Temple's bound with a proved gap for a 12-site piece of the triangular lattice in the Hubbard model

The sites, with one orbital each, lie on a triangular grid:

 1   2       3   4
   5   6   7       8
         9  10  11
      12

The 16 nearest-neighbour bonds are 1–2, 3–4, 5–6–7, 9–10–11, 1–5, 2–5, 2–6, 3–7, 4–8, 6–9, 7–9, 7–10, 8–11 and 9–12. The Hamiltonian is H = −t Σ hᵢⱼ + U Σ nᵢ↑nᵢ↓, where hᵢⱼ = Σσ (c†ᵢσ cⱼσ + h.c.) hops along a bond. Here t = −1 and U = 2, so energies are in units of |t|.

With four electrons and total spin 0, this finite lattice model has 1,716 multiplets, with energies E₀ ≤ E₁ ≤ …. We bound E₀ from both sides, using only products of the Hamiltonian with vectors.

Bounds are rounded outwards: lower ones (including Temple's ρ) down, and upper ones (the mean energies) up. Differences and percentages come from the printed numbers.

Temple's inequality says that a state with mean energy m and variance σ² gives E₀ ≥ m − σ²/(ρ − m), provided that m < ρ ≤ E₁. It follows from ⟨(H − E₀)(H − ρ)⟩ ≥ 0. A Ritz value for E₁ is an upper bound, so it can't serve as ρ. But the repulsion is positive, so no level Eⱼ falls as U grows, and at U = 0 all are known. The one-electron levels are −2.2601, −1.8055, −1.5387, −1 (twice), −0.7974, 0, 0.4251, 1.0284, 1.5464, 2.2491 and 3.1528. Listing their occupations from the lowest up, the free singlets begin:

level | occupations | energy
E₀ | 22 | −8.1312
E₁ | 211 | −7.8644
E₂ | 202 | −7.5976
E₃ | 121 | −7.4098
E₄–E₅ | 2101, 21001 | −7.3257

The free E₁ gives ρ = −7.865, but at U = 2 the best trial state has m = −7.5864041, which is above it. So start from E₃ ≥ −7.410 and raise U in steps, with the start and the steps planned from the numerical low spectrum up to the final U. Eⱼ ≥ x means that at most j levels lie below x, so finding i of them in a window under x leaves at most j − i below the window, there and at all larger U. Residuals verify each value to 10⁻⁴ (0.02 s in all, without the planning).

U | known | eigenvalues found below that | conclusion
0.45 | E₃ ≥ −7.410 | −7.4281 | E₂ ≥ −7.429
1.1 | E₂ ≥ −7.429 | −7.4378 | E₁ ≥ −7.438

So ρ = −7.438 is valid at U = 2, whereas such a chain from E₂ is estimated to end near −7.61. The trial states are Lanczos vectors grown from the free ground singlet, which has Σ⟨nᵢ↑nᵢ↓⟩ = 0.004 + 2×0.005 + 0.048 + 0.035 + 0.093 + 0.065 + 0.018 + 0.106 + 0.031 + 0.011 + 0.008 = 0.429, and so m ≈ −8.1312 + 2×0.429. The tridiagonal matrix begins with −7.27, −1.15, −0.61, 2.48, 3.18 on its diagonal and 1.13, 3.06, 4.22, 5.08 beside it. Lehmann's bound is Temple's for the vector of the same Krylov space that makes it highest. Widths are shares of the 0.313 that m gains in all.

Lanczos steps | m ≥ E₀ | σ² | ρ − m | Temple | width | Lehmann | width
0 | −7.273 | 1.28 | −0.165 | no bound | – | no bound | –
1 | −7.4753 | 0.290 | 0.0373 | −15.3 | 2500% | −14.6 | 2276%
2 | −7.5278 | 0.167 | 0.0898 | −9.39 | 595% | −8.74 | 387%
3 | −7.552 | 0.0903 | 0.114 | −8.35 | 255% | −8.00 | 143%
4 | −7.564 | 0.0429 | 0.126 | −7.91 | 111% | −7.75 | 59%
6 | −7.5770 | 0.0184 | 0.1390 | −7.71 | 42% | −7.631 | 17%
8 | −7.582 | 0.00952 | 0.144 | −7.649 | 21% | −7.604 | 7.0%
10 | −7.58538 | 0.00349 | 0.14738 | −7.610 | 7.9% | −7.5935 | 2.6%
12 | −7.58614 | 0.000693 | 0.14814 | −7.5909 | 1.5% | −7.5884 | 0.72%
15 | −7.58633 | 0.000134 | 0.14833 | −7.58724 | 0.29% | −7.58667 | 0.11%
20 | −7.5864041 | 0.0000089 | 0.1484041 | −7.586465 | 0.019% | −7.586432 | 0.0089%

Taking E₀ ≈ −7.5864041, after six steps the upper bound is off by 0.0094 and Temple's by 0.12. The inequality allows the admixed states to sit at ρ, 0.148 above E₀, while their typical excitation energy σ²/(m − E₀) is 0.0184/0.0094 ≈ 2.0. The numerical E₁ ≈ −7.206 in place of ρ would narrow Temple's last bracket by a factor of 2.56. Temple's last bound is −7.586465, and Lehmann's best gives −7.586432 ≤ E₀ ≤ −7.5864041. This singlet is nondegenerate, with the next at least 0.1484041 higher.